Randomly cut springs in a harmonic edge-centred triangular lattice: the zero-point energy

Atoms of mass 1 (A) and 1/4 (B) on the infinite edge-centred triangular lattice (a B site divides each bond of a triangular lattice of A sites) have one displacement x each. An A site (1/4 of all) has 6 neighbours, and a B site has 2 neighbours. A bond costs ½K(x_i − x_j)², with K = 1, and each site has a tether x². Independently, with probability 3/4, each bond is removed.
Bound the quantum ground-state energy per atom, e, with ħ = 1.

Bounds and ranges, including those in percent, are rounded outwards (lower ends down, upper ends up). Gaps and other percentages come from the printed bounds.

Let ξ = 1 or 0 be the factor on a bond's stiffness, so that ξ_k = ⟨ξᵏ⟩ = 1/4 for every k ≥ 1. With D the force-constant matrix in mass-weighted coordinates, e = ½ tr √D per atom. This is 1.832606 to 1.832607 if every ξ = 1, and 1.237436 to 1.237437 if every ξ = 0. It is jointly concave in the ξ's and, as a trace norm, jointly convex in their square roots. By Jensen's inequality, the uniform crystal with ξ = 1/4 gives e ≤ 1.417, and that with ξ = 1/16 = ⟨√ξ⟩² gives e ≥ 1.285. Raising one ξ lowers D^(−1/2), and with it the slope of e in any other, so e is also concave in the probability. Two pure domains thus give e ≥ 1/4 × 1.832606 + 3/4 × 1.237436 ≥ 1.386.

At most μ₀ = 1 mode per atom can have ω > 0. The moments μ_k = tr Dᵏ per atom are sums over closed walks on the springs. Staying on one has the weight K(1/m_i + 1/m_j), and stepping to another at the same atom ±K/m (a tether is a spring with one end fixed). Using one bond j times brings a factor ξ_j:
μ₁ = 13/2 + (15/2)ξ₁ = 67/8
μ₂ = 49 + 102ξ₁ + (75/2)ξ₂ + (63/2)ξ₁² = 2747/32
μ₃ = 386 + 1170ξ₁ + 765ξ₂ + 621ξ₁² + (375/2)ξ₃ + (945/2)ξ₁ξ₂ + 30ξ₁³ = 15767/16
μ₄ = 3076 + 12336ξ₁ + 11268ξ₂ + 9396ξ₁² + 5100ξ₃ + 12564ξ₁ξ₂ + 240ξ₁³ + (1875/2)ξ₄ + 3150ξ₁ξ₃ + (3933/2)ξ₂² + 1140ξ₁²ξ₂ + 90ξ₁⁴ = 1561673/128

Now 2e sums ω over the modes, and μ_k sums ω²ᵏ. By Hölder's inequality, e ≤ ½√(μ₀μ₁) ≤ 1.4470 and e ≥ ½√(μ₁³/μ₂) ≥ 1.3079. Polynomials that are nonnegative for ω ≥ 0 and have no odd power beyond ω, summed over the modes, do better:
(ω − 3)⁴(ω² + 12ω + 45) = ω⁶ − 45ω⁴ + 1215ω² − 3888ω + 3645 ≥ 0, so 7776e ≤ 3645μ₀ + 1215μ₁ − 45μ₂ + μ₃, or e ≤ 1.4073.
ω(ω − 3)²(ω − 4)²(61ω³ + 854ω² + 4309ω + 8232) = 61ω⁸ − 3194ω⁶ + 64621ω⁴ − 762480ω² + 1185408ω ≥ 0, so 2370816e ≥ 762480μ₁ − 64621μ₂ + 3194μ₃ − 61μ₄, or e ≥ 1.3673.

Such polynomials with n double roots need the moments up to μ_2n, and the best roots are Gauss nodes. The moments are exact, from an expansion in the fluctuations of ξ with the listed number of terms.
n | μ_2n/μ_(2n−1) | terms | e ≥ | e ≤ | gap/upper bound | seconds from n − 1 to n
2 | 12.4 | 202 | 1.3762 | 1.4040 | 2.0% | 0.002
3 | 13.7 | 1286 | 1.3934 | 1.3995 | 0.44% | 0.004
4 | 14.7 | 8023 | 1.39843 | 1.39896 | 0.038% | 0.02
5 | 15.4 | 48809 | 1.398722 | 1.398908 | 0.013% | 0.1
6 | 15.9 | 290924 | 1.398877 | 1.398899 | 0.0016% | 1
7 | 16.2 | 1717692 | 1.398890 | 1.398899 | 0.00064% | 9
In all, 1.398890 ≤ e ≤ 1.398899.

The random mixture lies 0.913% to 0.915% above two pure domains. At other probabilities, with n = 6:
probability | μ₁ | μ₂ | e ≥ | e ≤ | excess over domains
0.1 | 13.25 | 200.065 | 1.778695 | 1.778698 | 0.316% to 0.317%
0.25 | 12.125 | 171.34375 | 1.695688 | 1.695697 | 0.705% to 0.706%
0.5 | 10.25 | 126.625 | 1.551334 | 1.551355 | 1.062% to 1.065%
0.9 | 7.25 | 63.265 | 1.303163 | 1.303170 | 0.478% to 0.480%